Completing the square for H₈⁷⁺ as a heptagonal pyramid

Nuclei 1–7 (charge 1) are at height z = 0, 0.92 from the z axis, at azimuths 0°, 360/7°, …, 2160/7°; nucleus 8 (charge 1) is at (0,0,0.96). They are held fixed. An electron in ℝ³, at distances r₁, …, r₈ from them, has H = −½Δ − 1/r₁ − … − 1/r₈ in atomic units. We bound its ground energy E from below by an inequality that holds point by point.

Bounds are rounded outwards (lower ones down, upper ones up), and the proved floor on W also leaves a small margin. Gaps, and the percentages of them closed, come from the printed numbers.

For any real vector field F, ‖∇ψ + Fψ‖² ≥ 0 shows that E is at least the infimum of W = V + ½div F − ½|F|², V being H's potential. With unit vectors uᵢ pointing away from the nuclei, div uᵢ = 2/rᵢ. So F = u₁ + u₂ + u₃ + u₄ + u₅ + u₆ + u₇ + u₈ cancels V exactly, but reaches |F| = 8 far away and proves only E ≥ −32.

The point group C₇v makes the sites within {1–7} equivalent. The distances are
site | to 1 | to 2 | to 3 | to 4 | to 5 | to 6 | to 7 | to 8
1 | 0 | 0.798 | 1.44 | 1.79 | 1.79 | 1.44 | 0.798 | 1.33
8 | 1.33 | 1.33 | 1.33 | 1.33 | 1.33 | 1.33 | 1.33 | 0

Keep those cusps but let F = Σ fᵢuᵢ weaken with tᵢ = rᵢ/(rᵢ + 1). Then V + ½div F = Σ [(fᵢ − Zᵢ)/rᵢ + ½uᵢ·∇fᵢ], Zᵢ being the charges. Tuning the coefficients, and then searching among round ones nearby, gives
f₁ = 1 − 1.85t₁ − 3.1t₁² + 0.9t₁(t₂+t₇) + 1.95t₁(t₃+t₆) − 0.85t₁(t₄+t₅) + 0.5t₁t₈,
f₈ = 1 − 1.15t₈ − 1.85t₈² + 0.25t₈(t₁+t₂+t₃+t₄+t₅+t₆+t₇),
and the others by symmetry. Far away every t is 1, so Σ fᵢ = 7×0.55 + (−0.25) = 3.6 and W = −6.48. At some nearer points, in floating point, with W from the two rounded columns before it:
point | all tᵢ | all fᵢ | V + ½div F | ½F² | W
centroid | 0.48 0.48 0.48 0.48 0.48 0.48 0.48 0.46 | 0.43 0.43 0.43 0.43 0.43 0.43 0.43 0.47 | −6.981 | 0.004 | −6.985
midway 1–2 | 0.29 0.29 0.52 0.61 0.64 0.61 0.52 0.56 | 0.84 0.84 0.19 0.17 0.43 0.17 0.19 0.26 | −5.835 | 0.650 | −6.485
midway 1–8 | 0.40 0.47 0.55 0.59 0.59 0.55 0.47 0.40 | 0.64 0.46 0.27 0.29 0.29 0.27 0.46 0.61 | −6.261 | 0.661 | −6.922
midway 1–3 | 0.42 0.26 0.42 0.54 0.59 0.59 0.54 0.53 | 0.52 0.87 0.52 0.18 0.35 0.35 0.18 0.32 | −6.611 | 0.057 | −6.668
midway 1–4 | 0.47 0.43 0.43 0.47 0.51 0.53 0.51 0.50 | 0.43 0.54 0.54 0.43 0.37 0.37 0.37 0.39 | −6.874 | 0.076 | −6.950
At a nucleus W stays finite, but can depend on the direction of approach: −5.99 ± 0.54 at 1 and −6.38 ± 0.48 at 8. The lowest value that a search finds is −7.029, at the distances 0.69, 0.88, 1.2, 1.4, 1.4, 1.2, 0.87, 1.5 from the nuclei. Points prove nothing between them, so interval arithmetic covers space, up to symmetry, with about 50000 boxes, and proves W ≥ −7.04 in all of them and beyond. Hence E ≥ −7.04.

W is concave in the coefficients, so tuning them is a convex problem. The proved floors below come from unrounded coefficients, tuned with a penalty on their size and a margin far away to spare boxes; the last column is the optimum without those, on sample points and uncertified. If ten million boxes give no proof, the penalty is raised, and the table counts only the last try. Gaps are measured from the top of −6.8094 ≤ E ≤ −6.8080, which 18 Sturmian shells give in 2.5 s.
terms in fᵢ | coefficients | E ≥ | gap/(−E) | boxes | time | optimum
tᵢ | 2 | −9.29 | 36% | 1000 | 0.9 s | −9.26
up to tᵢ² | 4 | −9.1 | 34% | 2000 | 0.5 s | −9.01
up to tᵢ⁴ | 8 | −7.47 | 9.7% | 30000 | 0.8 s | −7.46
up to tᵢ², tᵢtⱼ | 9 | −7.01 | 3.0% | 90000 | 2.2 s | −6.99
up to tᵢ³, tᵢtⱼ | 11 | −6.865 | 0.84% | 1000000 | 17 s | −6.864
up to tᵢ⁴, tᵢtⱼ, tᵢ²tⱼ, tᵢtⱼ² | 23 | −6.839 | 0.46% | 2000000 | 36 s | −6.831

From the optimum −9.01, two more powers of tᵢ close 70% of the gap, and the products tᵢtⱼ instead close 92%. In the second row, 84% of the optimum's Lagrange multipliers sit within 0.05 of {1–7}, where W swings over −7.72 ± 1.29 with the direction. With the products that swing is ± 0.53. Leaving out one product and its symmetric partners lowers the optimum −6.99 to −7.38 for t₁t₈ (1.33 apart), but widens the fourth row's optimal gap by under a fifth for t₁t₂ (0.798 apart), t₁t₃ (1.44 apart) or t₁t₄ (1.79 apart).